A sum of squares for a Heisenberg magnet on a graph of seven sites and seven bonds

Site i has spin sᵢ and spin vector Sᵢ (ħ = 1). Enclose the lowest eigenvalue E₀ of
  (a) H = 2S₁·S₂ + 2S₁·S₃ + 3S₂·S₄ + 3S₃·S₅ + 5S₄·S₆ + 5S₅·S₆ + 5S₆·S₇, with all spins 1/2
  (b) H = 2S₁·S₂ + 2S₁·S₃ + S₂·S₄ + S₃·S₅ + S₄·S₆ + S₅·S₆ + 2S₆·S₇, with all spins 1/2

Bounds are rounded outwards (lower ones down, upper ones up). Percentages come from the rounded numbers as printed.

(a) The aim is to write the energy as a constant plus squares A†A, whose means cannot be negative. Write [i j] for 4Sᵢ·Sⱼ. For spins ½, [i j]² = 3 − 2[i j] and [i j][j k] + [j k][i j] = 2[i k]. H is unchanged by the site permutation (2 3)(4 5). Average the ground state over the group that this generates, and write ≃ between operators that then have equal means. Let K = 4H ≃ 4[1 2] + 6[2 4] + 10[4 6] + 5[6 7], and take
  A₁ = 5 + [4 6] + [5 6] + [6 7]
    A₁² = 34 + 8[4 6] + 8[5 6] + 8[6 7] + 2[4 5] + 2[4 7] + 2[5 7] ≃ 34 + 16[4 6] + 8[6 7] + 2[4 5] + 4[4 7]
  A₂ = 10 + 2[1 2] + 3[2 4]
    A₂² = 139 + 32[1 2] + 42[2 4] + 12[1 4]
Let W = 5A₁² + A₂², and compare it with the energy term by term:
operator | coefficient in W | in 8K
[1 2] | 32 | 32
[2 4] | 42 | 48
[4 6] | 5·16 = 80 | 80
[6 7] | 5·8 = 40 | 40
[4 5] | 5·2 = 10 | 0
[4 7] | 5·4 = 20 | 0
[1 4] | 12 | 0
1 | 5·34 + 139 = 309 | 0
So 8K ≃ W − 309 + 6[2 4] − 10[4 5] − 20[4 7] − 12[1 4]. As ⟨W⟩ ≥ 0 and each bracket is −3 or 1, 4E₀ ≥ (−309 − 18 − 10 − 20 − 12)/8 = −369/8 = −46.125.

For an upper bound, take 2a + 3b + 2c − d, where a = (1,2)(3,5)(4,6), b = (2,4)(3,5)(6,7), c = (1,3)(2,4)(5,6), d = (1,6)(2,4)(5,7) are products of singlets (↑↓ − ↓↑)/√2, with the free spin up. Between two of them, Sᵢ·Sⱼ is −3/4 or 3/4 times the overlap if their bonds link i to j in an odd or even number of steps, and otherwise 0. So
  ⟨a|H|a⟩ = (3/4)(−2 − 3 − 5) = −15/2
  ⟨a|b⟩ = 1/4, ⟨a|H|b⟩ = (3/16)(−2 − 3 − 3 − 5 − 5) = −27/8
  ⟨a|c⟩ = 1/4, ⟨a|H|c⟩ = (3/16)(−2 − 2 − 3 − 3 − 5 − 5) = −15/4
  ⟨a|d⟩ = 1/4, ⟨a|H|d⟩ = (3/16)(−2 − 3 − 3 − 5) = −39/16
  ⟨b|H|b⟩ = (3/4)(−3 − 3 − 5) = −33/4
  ⟨b|c⟩ = 1/4, ⟨b|H|c⟩ = (3/16)(−2 − 3 − 3 − 5 − 5) = −27/8
  ⟨b|d⟩ = 1/4, ⟨b|H|d⟩ = (3/16)(2 − 3 − 3 + 5 − 5) = −3/4
  ⟨c|H|c⟩ = (3/4)(−2 − 3 − 5) = −15/2
  ⟨c|d⟩ = 1/4, ⟨c|H|d⟩ = (3/16)(−2 − 3 − 3 − 5 + 5) = −3/2
  ⟨d|H|d⟩ = (3/4)(−3) = −9/4
and ⟨H⟩ = [4·(−15/2) + 12·(−27/8) + 8·(−15/4) − 4·(−39/16) + 9·(−33/4) + 12·(−27/8) − 6·(−3/4) + 4·(−15/2) − 4·(−3/2) − 9/4]/[4 + 12·(1/4) + 8·(1/4) − 4·(1/4) + 9 + 12·(1/4) − 6·(1/4) + 4 − 4·(1/4) + 1] = −101/10 = −10.1.

Hence −11.5313 ≤ E₀ ≤ −10.1, a gap of 14% of the trial energy's depth below the spectrum's mean (at 0). Numerically (uncertified) E₀ ≈ −10.6496, so the lower bound has 62% of the slack.

(b) Average as before. Let K = 4H ≃ 4[1 2] + 2[2 4] + 2[4 6] + 2[6 7], and take
  A₁ = 4 + [1 2] + [1 3]
    A₁² = 22 + 6[1 2] + 6[1 3] + 2[2 3] ≃ 22 + 12[1 2] + 2[2 3]
  A₂ = 7 + [4 6] + [5 6] + 2[6 7]
    A₂² = 67 + 12[4 6] + 12[5 6] + 20[6 7] + 2[4 5] + 4[4 7] + 4[5 7] ≃ 67 + 24[4 6] + 20[6 7] + 2[4 5] + 8[4 7]
  A₃ = 2 + [1 2] + 2[1 4] + [2 4]
    A₃² = 22 + 6[1 2] + 2[1 4] + 6[2 4]
Let W = 2A₁² + A₂² + 4A₃²:
operator | in W | in 12K
[1 2] | 2·12 + 4·6 = 48 | 48
[2 4] | 4·6 = 24 | 24
[4 6] | 24 | 24
[6 7] | 20 | 24
[2 3] | 2·2 = 4 | 0
[4 5] | 2 | 0
[4 7] | 8 | 0
[1 4] | 4·2 = 8 | 0
1 | 2·22 + 67 + 4·22 = 199 | 0
So 12K ≃ W − 199 + 4[6 7] − 4[2 3] − 2[4 5] − 8[4 7] − 8[1 4]. Thus 4E₀ ≥ (−199 − 12 − 4 − 2 − 8 − 8)/12 = −233/12 ≥ −19.4167.

For an upper bound, take 3a + 3b − c − d, where a = (1,2)(3,5)(6,7), b = (1,3)(2,4)(6,7), c = (2,5)(3,4)(6,7), d = (1,2)(3,5)(4,6). So
  ⟨a|H|a⟩ = (3/4)(−2 − 1 − 2) = −15/4
  ⟨a|b⟩ = 1/4, ⟨a|H|b⟩ = (3/16)(−2 − 2 − 1 − 1 − 2) = −3/2
  ⟨a|c⟩ = −1/4, ⟨a|H|c⟩ = (−3/16)(−2 − 2 − 1 − 1 − 2) = 3/2
  ⟨a|d⟩ = −1/2, ⟨a|H|d⟩ = (−3/8)(−2 − 1 − 1 − 2) = 9/4
  ⟨b|H|b⟩ = (3/4)(−2 − 1 − 2) = −15/4
  ⟨b|c⟩ = −1/4, ⟨b|H|c⟩ = (−3/16)(−2 − 2 − 1 − 1 − 2) = 3/2
  ⟨b|d⟩ = −1/8, ⟨b|H|d⟩ = (−3/32)(−2 − 2 − 1 − 1 − 1 − 1 − 2) = 15/16
  ⟨c|H|c⟩ = (3/4)(−2) = −3/2
  ⟨c|d⟩ = 1/8, ⟨c|H|d⟩ = (3/32)(−2 − 2 − 1 − 1 − 1 − 1 − 2) = −15/16
  ⟨d|H|d⟩ = (3/4)(−2 − 1 − 1) = −3
and ⟨H⟩ = [9·(−15/4) + 18·(−3/2) − 6·(3/2) − 6·(9/4) + 9·(−15/4) − 6·(3/2) − 6·(15/16) − 3/2 + 2·(−15/16) − 3]/[9 + 18·(1/4) − 6·(−1/4) − 6·(−1/2) + 9 − 6·(−1/4) − 6·(−1/8) + 1 + 2·(1/8) + 1] = −92/21 ≤ −4.3809.

Hence −4.8542 ≤ E₀ ≤ −4.3809, a gap of 11% of the trial energy's depth below the spectrum's mean (at 0). Numerically E₀ ≈ −4.5373, so the lower bound has 67% of the slack.